Lower bounds from smaller clusters, for charges (+3, +2, −2, −2) of masses (∞, 3, 1, 1)

Four point charges move in continuous three-dimensional space, with H = Σ pᵢ²/2mᵢ + Σᵢ<ⱼ qᵢqⱼ/rᵢⱼ and ħ = 1. Particles 1 to 4 have charges +3, +2, −2, −2 and masses ∞, 3, 1, 1. E is the bottom of the spectrum, with identical particles symmetric in space. Labels such as 13 name groups of particles. Bound E by splitting H.

Bounds are rounded outwards (lower ones down, upper ones up). Gaps, and percentages of them, come from the printed numbers.

If H is split into pieces, E is at least the sum of their ground energies. An attraction −g/r with kinetic energy νk²/2, where the momentum k is conjugate to the separation, has the ground energy −g²/(2ν). An isolated pair has ν = 1/mᵢ + 1/mⱼ:
attracting pairs | g | ν | energy alone
13, 14 | 6 | 1 | −18
23, 24 | 4 | 4/3 | −6

Drop the repulsions (12, 34) and divide each particle's kinetic energy equally among its attractions. Rounded down, the pairs get ν₁₃ = ν₁₄ = 0.5; ν₂₃ = ν₂₄ = 2/3, so E ≥ −½[2 × 36/0.5 + 2 × 16/(2/3)] = −96.000. Better, particle 2 gives 0.5 to 23 and 0.5 to 24; 3 gives 0.7 to 13 and 0.3 to 23; 4 gives 0.7 to 14 and 0.3 to 24. Then ν₁₃ = ν₁₄ = 0.7; ν₂₃ = ν₂₄ = 7/15, and E ≥ −½[2 × 36/0.7 + 2 × 16/(7/15)] ≥ −85.715.

Any combination Σcₙpₙ with cⱼ − cᵢ = 1 (and c₁ = 0) is conjugate to the separation of i and j. A semidefinite program picks
k₁₃ = 0.168p₂ + p₃ + 0.037p₄, ν₁₃ = 0.801
k₁₄ = 0.168p₂ + 0.037p₃ + p₄, ν₁₄ = 0.801
k₂₃ = −0.465p₂ + 0.535p₃ − 0.084p₄, ν₂₃ = 0.666
k₂₄ = −0.465p₂ − 0.084p₃ + 0.535p₄, ν₂₄ = 0.666
To three decimals, Σνk² is 0.333p₂² + 0.997p₃² + 0.997p₄² − 0.001p₃·p₄, and twice the kinetic energy is 0.333p₂² + p₃² + p₄². Unrounded, the latter minus the former is positive semidefinite. So E ≥ −½[2 × 36/0.801 + 2 × 16/0.666] ≥ −68.968.

A triple can also keep part of a repulsion. Each takes a positive part of the kinetic form, which fixes its three ν (rounded here, with their shares of the isolated values; the rest of each is spent in triples that lack that pair). Its energy is at least inf (hφ)/φ for its Hamiltonian h and any φ > 0 (Barta). Here log φ is a polynomial of 255 terms in compactified distances, and Bernstein expansions verify the infimum. With optimized shares:
134: potential −3.72/r₁₃ − 3.72/r₁₄ + 4/r₃₄, with ν₁₃ = 0.5286 (53%), ν₁₄ = 0.5286 (53%), ν₃₄ = 0.7881 (39%). Its pair 13 alone would have −13.09, and the triple is above −13.2708.
123 (and likewise 124): potential −2.28/r₁₃ − 4/r₂₃ + 3/r₁₂, with ν₁₃ = 0.4606 (46%), ν₂₃ = 1.0000 (75%), ν₁₂ = 0.1212 (36%). Its pair 23 alone would have −8.000, and the triple is above −8.0682.
No attraction goes to 234. So E ≥ −13.2708 − 2 × 8.0682 ≥ −29.408.

From above, 200 correlated Gaussians give E ≤ −26.611, in ball arithmetic. Relative to that energy:
pieces | E ≥ | gap | seconds
pairs, equal shares | −96.000 | 261% | –
pairs, tuned shares | −85.715 | 222% | –
pairs, mixed momenta | −68.968 | 159% | 0.02
triples | −29.408 | 11% | 36
Thus −29.408 ≤ E ≤ −26.611, from the row for triples. Triples close 93% of the gap that pairs leave.

The rest is uncertified. The triples' own trial energies add up to −29.132, so up to about 9.9% of their gap comes from bounding them, and the rest from the splitting. With the repulsions dropped, the best triples would give about −66.2. In the Gaussian state the repulsion is 11.7 (12) and 10.3 (34), or 52% of the pairs' gap of 42.357. Each triple's mean in that state exceeds its bound. The last column is the loss, relative to |E|, of the best splitting without that triple and its copies.
triple | mean | excess, over all copies | loss without it
134 | −12.0195 | 1.2513 | 32%
123 (×2) | −7.2959 | 1.5446 | 84%

The relaxations' optimal ⟨1/r⟩, beside the Gaussian state's:
pairs | coupling | pairs' optimum | triples' optimum | Gaussians
12 | +6 | dropped | 2.1 | 1.95
13, 14 | −6 | 7.49 | 4.5 | 4.74
23, 24 | −4 | 6.01 | 3.0 | 2.29
34 | +4 | dropped | 1.7 | 2.58